Bounds on the magnetization curve of the spin-1/2 Heisenberg antiferromagnet on the doubly decorated square lattice, J = (1/2, 1)

Spins 1/2 sit on the infinite square lattice with two extra sites in a row on every bond. Its 2D cell has five sites (A, B1 to B4), and B2(−1,0) is B2 shifted by (−1,0) cells. Each cell's six bonds form two symmetry classes:
class 1, J₁ = 1/2: A–B1, A–B2, A–B3, A–B4 (making four-arm stars)
class 2, J₂ = 1: B1–B2(−1,0), B3–B4(0,−1) (making dimers)
H = Σ J Sᵢ·Sⱼ − h Σ Sᶻᵢ counts each bond once, with ħ = 1. Bound the ground-state energy per site e at every h ≥ 0, and the field h* at which all spins become polarized.

Decimal bounds and ranges are rounded outwards (lower ends down, upper ends up). Gaps come from the rounded bounds.

Let c₁, c₂ be the mean of ⟨S·S⟩ over each class, and m that of ⟨Sᶻ⟩, which by site letter is m = (1/5)m(A) + (4/5)m(B). Then e = (2/5)c₁ + (2/5)c₂ − hm. A piece with total spin T has Tᶻ ≤ T, so any rising line under its levels, plotted against T, is an operator inequality in Tᶻ. Averaged over the piece's symmetry copies, it holds for these means in any state. S₁, S₂, … are a piece's spins as listed, and a sum of spins shares its letter with its quantum number.

The bond A–B1 has levels −3/4, 1/4 at T = 0, 1, so c₁ ≥ max[−3/4, m(A) + m(B) − 3/4].
The bond B1–B2(−1,0) likewise gives c₂ ≥ max[−3/4, 2m(B) − 3/4].
(a) On the four-arm star {A, B1, B2, B3, B4}, K = S₂+S₃+S₄+S₅ and T = S₁+K give S₁·K = (1/2)T(T+1) − (1/2)K(K+1) − 3/8. Its lowest level for each T is −1, −3/2, 1 at T = 1/2, 3/2, 5/2, and Tᶻ averages to m(A) + 4m(B). So
  4c₁ ≥ max[−3/2, (5/2)m(A) + 10m(B) − 21/4].
(b) On the two-arm star {B1, A, B2(−1,0)}, K = S₂+S₃ and T = S₁+K give S₁·K = (1/2)T(T+1) − (1/2)K(K+1) − 3/8. Its lowest level for each T is −1, 1/2 at T = 1/2, 3/2, and Tᶻ averages to m(A) + 2m(B). So
  c₁ + c₂ ≥ max[−1, (3/2)m(A) + 3m(B) − 7/4].

Minimizing e under these, with c₁ ≤ 1/4, c₂ ≤ 1/4, |m(A)| ≤ 1/2 and |m(B)| ≤ 1/2, gives a broken line:
h | optimal c₁, c₂ | optimal m(A), m(B) | e ≥
0 to 4/3 | −3/8, −5/8 | 5/16, 1/16 | −2/5 − (9/80)h
4/3 to 7/4 | −3/8, 0 | 0, 3/8 | −3/20 − (3/10)h
above 7/4 | 1/4, 1/4 | 1/2, 1/2 | 1/5 − (1/2)h
As e is concave in h, and its slope is at least −1/2, only the corners need proof, each by a positive combination of the inequalities:
  h = 0: e = (2/5)(c₁ + c₂) ≥ −2/5
  h = 4/3: e = (4/15)(c₁ − m(A) − m(B)) + (2/5)(c₂ − 2m(B)) + (2/15)c₁ ≥ −1/5 − 3/10 − 1/20 = −11/20
  h = 7/4: e = (4/15)(c₁ − m(A) − m(B)) + (2/5)(c₂ − 2m(B)) + (1/60)(8c₁ − 5m(A) − 20m(B)) ≥ −1/5 − 3/10 − 7/40 = −27/40

Trial states give upper bounds. In the cone state the spins have azimuth 0° at A, 180° at B1, 180° at B2, 180° at B3, 180° at B4, advancing by 180° and 180° per cell along the axes, and one polar angle θ. So e ≤ −(1/5) sin²θ + (1/5) cos²θ − (1/2)h cos θ, which is least at cos θ = (5/8)h, up to 1.
State 1 has each class-2 bond at its lowest level with T = Tᶻ = 0, and the other spins up: c₁ = 0, c₂ = −3/4 and m = 1/10, so e ≤ −3/10 − (1/10)h.
State 2 has all spins up: c₁ = 1/4, c₂ = 1/4 and m = 1/2, so e ≤ 1/5 − (1/2)h.

The pieces are added one at a time below. Gaps are relative to 0.300, the size of the trial energy at h = 0. The last column is what the inequalities allow once e is at most the trial energy, before that is rounded.
h | e ≥ from bonds | with (a) | with (b) | e ≤ | gap | m over its saturated value
0 | −0.600 | −0.450 | −0.400 | −0.300 (state 1) | 33% | ≤ 0.38
0.25 | −0.600 | −0.469 | −0.429 | −0.325 (state 1) | 35% | ≤ 0.42
0.5 | −0.600 | −0.488 | −0.457 | −0.350 (state 1) | 36% | ≤ 0.48
0.75 | −0.600 | −0.507 | −0.485 | −0.375 (state 1) | 37% | ≤ 0.60
1 | −0.600 | −0.525 | −0.513 | −0.400 (state 1) | 38% | ≤ 0.74
1.25 | −0.600 | −0.544 | −0.541 | −0.444 (cone) | 32% | 0.07 to 0.93
1.5 | −0.650 | −0.600 | −0.600 | −0.551 (cone) | 16% | 0.20 to 0.99

Above h = 7/4 the lower bound equals the polarized state's energy, so h* ≤ 7/4. The cone is lower than that state up to h = 8/5. Small tilts εu, with u = 3, −2, −2, −2, −2 on A, B1, B2, B3, B4 and reversed with each step along the first or second axis, do better. As Σ(uᵢ − uⱼ)² is 100 and 32 by class, they change a cell's energy by ε²/2 times hΣSᵢuᵢ² − ΣJSᵢSⱼ(uᵢ − uⱼ)² = (25/2)h − 41/2, which is negative for h < 41/25. So 1.640 ≤ h* ≤ 1.750.